Bounds on the lowest ²T₂ and ⁴T₁ levels of three electrons on charges 1, 3/2, 3/2, 3/2 and 3/2 (centred tetrahedron, R = 1.5 bohr)

Three electrons move in the continuum around fixed point charges: X(2), X(3), X(4) and X(5) form a regular tetrahedron, at a distance R from X(1) at its centre, where R = 1.5. In atomic units Ĥ = h₁ + h₂ + h₃ + 1/r₁₂ + 1/r₁₃ + 1/r₂₃, with h = −∇²/2 − 1/r_X(1) − (3/2)/r_X(2) − (3/2)/r_X(3) − (3/2)/r_X(4) − (3/2)/r_X(5). Energies omit the Coulomb energy among the centres, 4·(3/2)/1.5 + 6·(9/4)/2.4495 ≈ 9.511. The point group is Td, with X(1) at (0, 0, 0) and X(2) at (0.87, 0.87, 0.87) and the others placed by symmetry. In each of the sectors ²T₂ (transforming like z) and ⁴T₁ (transforming like z(x² − y²)), the levels are E₀ ≤ E₁ ≤ …, with each multiplet counted once. Enclose E₀.

Bounds are rounded outwards (lower ones and ρ down, upper ones up). Percentage gaps come from the printed numbers.

The simplest bound unites the centres. With the hydrogen-like g_A = −∇²/2 − 7/r_A, h = (1/7)g_X(1) + (3/14)g_X(2) + (3/14)g_X(3) + (3/14)g_X(4) + (3/14)g_X(5), so dropping the repulsion and filling each g's shells gives at least −55.125 for doublets (1s² 2s) and −36.75 for quartets (1s 2s 2p). The states of h below −1.2 are counted by the eigenvalues above 1 of its Birman–Schwinger kernel. Expanding that in 1425 Sturmians, with a bound on the rest, shows that eigenvalue number 27 is at most 0.961, so there are only 26: 4×a₁ + 5×t₂ + 2×e + t₁. Gaussian orbitals |i⟩ approximate those, and a₁ + t₂ more allow for correlation. Bounds on their residuals prove h ≥ Σ eᵢ|i⟩⟨i| − 1.2(1 − P), where P projects on all 30. These are the main ones used below, with their radius about the centre of charge, their mean inverse distance from each kind of centre (which shows where they sit) and their e:

orbital | √⟨r²⟩ | ⟨1/r_X(1)⟩ | ⟨1/r_X(2)⟩ | e
1a₁ | 1.19 | 1.25 | 0.69 | −4.410
1t₂ | 1.64 | 0.71 | 0.74 | −3.491
2a₁ | 1.88 | 1.05 | 0.62 | −2.666
2t₂ | 2.00 | 0.60 | 0.55 | −2.340
1e | 2.2 | 0.53 | 0.48 | −2.112
3t₂ | 3.0 | 0.46 | 0.40 | −1.767
1t₁ | 2.9 | 0.40 | 0.40 | −1.482

Without repulsion a configuration has its bare energy, the sum of its e. Bazley's projection restores part of the repulsion: by Cauchy–Schwarz, 1/r₁₂ is at least the operator that is (Q r₁₂ Q)⁻¹ on a set Q of orbital pairs and 0 elsewhere. One use of it is to split Ĥ into pairs, as half the sum of hᵢ + hⱼ + 2/rᵢⱼ. Each term is then above −6.916 (³T₂) as a triplet and −7.454 (¹A₁) as a singlet. That gives (3/4)(−6.916 − 7.454) ≥ −10.778 for doublets, which have on average 3/2 pairs of each kind, and (3/2)(−6.916) ≥ −10.374 for quartets, whose three pairs are all triplets. With the three projected repulsions kept together, a state with an electron outside P is only known to lie above the other two electrons' bound plus that electron's −1.2. That is a ceiling on the bounds, at −8.094 − 1.2 = −9.294 for doublets and −7.398 − 1.2 = −8.598 for quartets. With all pairs in Q, the sectors with the lowest bounds are:

sector | lowest configuration | bare | configurations | E₀ ≥
²T₂ | (1a₁)² 1t₂ | −4.410 − 4.410 − 3.491 = −12.311 | 1206 | −10.531
²E | 1a₁ (1t₂)² | −4.410 − 3.491 − 3.491 = −11.392 | 750 | −9.883
²A₁ | (1a₁)² 2a₁ | −4.410 − 4.410 − 2.666 = −11.486 | 457 | −9.749
²T₁ | 1a₁ (1t₂)² | −4.410 − 3.491 − 3.491 = −11.392 | 1041 | −9.719
²A₂ | 1a₁ 1t₂ 1t₁ | −4.410 − 3.491 − 1.482 = −9.383 | 292 | ceiling
⁴T₁ | 1a₁ (1t₂)² | −4.410 − 3.491 − 3.491 = −11.392 | 506 | −9.958
⁴A₂ | (1t₂)³ | −3.491 − 3.491 − 3.491 = −10.473 | 164 | −9.155
⁴T₂ | 1a₁ 1t₂ 2a₁ | −4.410 − 3.491 − 2.666 = −10.567 | 516 | −9.124
⁴A₁ | 1a₁ 1t₂ 2t₂ | −4.410 − 3.491 − 2.340 = −10.241 | 174 | −8.899
⁴E | 1a₁ 1t₂ 2t₂ | −4.410 − 3.491 − 2.340 = −10.241 | 328 | −8.810

The next bare energies in ²T₂ are 1a₁ (1t₂)² at −11.392, (1a₁)² 2t₂ at −11.160 and (1a₁)² 3t₂ at −10.587. The next bare energies in ⁴T₁ are 1a₁ 1t₂ 2t₂ at −10.241, 1a₁ 1t₂ 1e at −10.013 and 1a₁ 1t₂ 3t₂ at −9.668. With Q limited to pairs of the lowest orbitals (40 s in all), the ceiling and the first two levels' bounds are:

orbitals | ²T₂ ceiling | E₀ ≥ | E₁ ≥ | ⁴T₁ ceiling | E₀ ≥ | E₁ ≥
4 | −9.345 | −10.619 | −10.486 | −8.630 | −10.030 | −9.771
5 | −9.314 | −10.589 | −10.455 | −8.617 | −10.012 | −9.758
8 | −9.310 | −10.573 | −9.878 | −8.611 | −9.996 | −9.524
11 | −9.309 | −10.565 | −9.877 | −8.609 | −9.986 | −9.177
20 | −9.304 | −10.546 | −9.719 | −8.602 | −9.967 | −8.858
26 | −9.300 | −10.541 | −9.712 | −8.600 | −9.963 | −8.851
27 | −9.299 | −10.539 | −9.709 | −8.600 | −9.963 | −8.851
30 | −9.294 | −10.531 | −9.700 | −8.598 | −9.958 | −8.845

For a normalized ψ of K symmetrized correlated Gaussians, λ = ⟨Ĥ⟩ is an upper bound and r = (Ĥ − λ)ψ is the residual. If λ < ρ ≤ E₁, then (Ĥ − E₀)(Ĥ − ρ) ≥ 0, which gives Temple's E₀ ≥ λ − ‖r‖²/(ρ − λ). Even with half its kinetic energy, h is certified to stay above −5.7. So with T the electrons' kinetic energy and any s > 0, Ĥ + c ≥ (T + s)/2 for c = 17.1 + s/2. Dividing the product by Ĥ + c discounts the residual's short wavelengths, and gives the weighted bound E₀ ≥ λ − μ(ρ + c)/(ρ − λ) for a certified μ ≥ 2⟨r|(T + s)⁻¹|r⟩. Both norms are rounded up far enough to cover the rounding of λ.

²T₂ has ρ = −9.7, s = 2 and c = 18.1:

K | λ | ‖r‖² | μ | Temple's bound | weighted bound | seconds
1 | −10.135 | 4.81 | 0.510 | −21.2 | −19.984 | 0.2
2 | −10.306 | 4.12 | 0.264 | −17.11 | −13.966 | 0.4
4 | −10.385 | 3.19 | 0.140 | −15.05 | −12.102 | 0.9
8 | −10.430 | 2.10 | 0.0674 | −13.31 | −11.206 | 2.1
16 | −10.455 | 1.64 | 0.0308 | −12.63 | −10.798 | 7.2
32 | −10.465 | 1.04 | 0.0107 | −11.83 | −10.583 | 29
64 | −10.4689 | 0.562 | 0.00322 | −11.200 | −10.5041 | 100

In the last row ρ − λ = 0.7689, so the weighted bound subtracts 0.00322·8.4/0.7689 ≤ 0.0352.

⁴T₁ has ρ = −8.845, s = 5 and c = 19.6:

K | λ | ‖r‖² | μ | Temple's bound | weighted bound | seconds
1 | −9.627 | 5.27 | 0.361 | −16.37 | −14.592 | 0.2
2 | −9.787 | 4.30 | 0.164 | −14.36 | −11.660 | 0.4
4 | −9.864 | 3.67 | 0.0920 | −13.47 | −10.836 | 0.9
8 | −9.904 | 2.31 | 0.0339 | −12.09 | −10.249 | 3.2
16 | −9.918 | 1.46 | 0.0122 | −11.28 | −10.041 | 8.8
32 | −9.9234 | 0.823 | 0.00337 | −10.687 | −9.9571 | 28
64 | −9.92473 | 0.430 | 0.000842 | −10.323 | −9.93312 | 97

In the last row ρ − λ = 1.07973, so the weighted bound subtracts 0.000842·10.755/1.07973 ≤ 0.00839.

Here are the lower bounds together. In brackets is each one's gap to the best upper bound, relative to the ionization energy (the ion's ground energy, from a separate trial function, less this level's upper bound: −8.061 + 10.468 = 2.407 for ²T₂) and the mean electron repulsion (1.399 for ⁴T₁).

method | ²T₂ | ⁴T₁
united centres | −55.125 (1855%) | −36.75 (1917%)
bare | −12.311 (77%) | −11.392 (105%)
pairs | −10.778 (13%) | −10.374 (32%)
Bazley, 30 orbitals | −10.531 (2.6%) | −9.958 (2.4%)
Temple | −11.200 (30%) | −10.323 (28%)
weighted | −10.5041 (1.5%) | −9.93312 (0.60%)
E₀ ∈ | [−10.5041, −10.4689] | [−9.93312, −9.92473]

⁴T₁ − ²T₂ is in [0.53578, 0.57937], and the first row whose bound on ⁴T₁ proves that order is "pairs". Adding at least 9.511 for the centres puts ²T₂ above −0.994, at least 2.381 above separated centres with one 1s electron on a charge 3/2, one 1s electron on another charge 3/2 and one 1s electron on another charge 3/2 (−9/8 − 9/8 − 9/8 = −3.375). Adding at least 9.511 for the centres puts ⁴T₁ above −0.423, at least 2.952 above separated centres with one 1s electron on a charge 3/2, one 1s electron on another charge 3/2 and one 1s electron on another charge 3/2. The lowest doublet is ²T₂, as the same methods give ²E ≥ −9.883, ²A₁ ≥ −9.749, ²T₁ ≥ −9.719 and at least −9.294 in every other sector. The lowest quartet is ⁴T₁, as the same methods give ⁴A₂ ≥ −9.155, ⁴T₂ ≥ −9.124, ⁴A₁ ≥ −8.899 and at least −8.810 in every other sector. The last trial functions have these means, which are not bounds (Σ runs over the electrons or their pairs, and equivalent centres are averaged):

state | kinetic energy | r₁₂ | Σ1/rᵢⱼ | Σ1/r_X(1) | Σ1/r_X(2)
²T₂ | 3.360 | 2.15 | 1.668 | 2.810 | 2.115
⁴T₁ | 4.093 | 2.39 | 1.399 | 2.455 | 2.160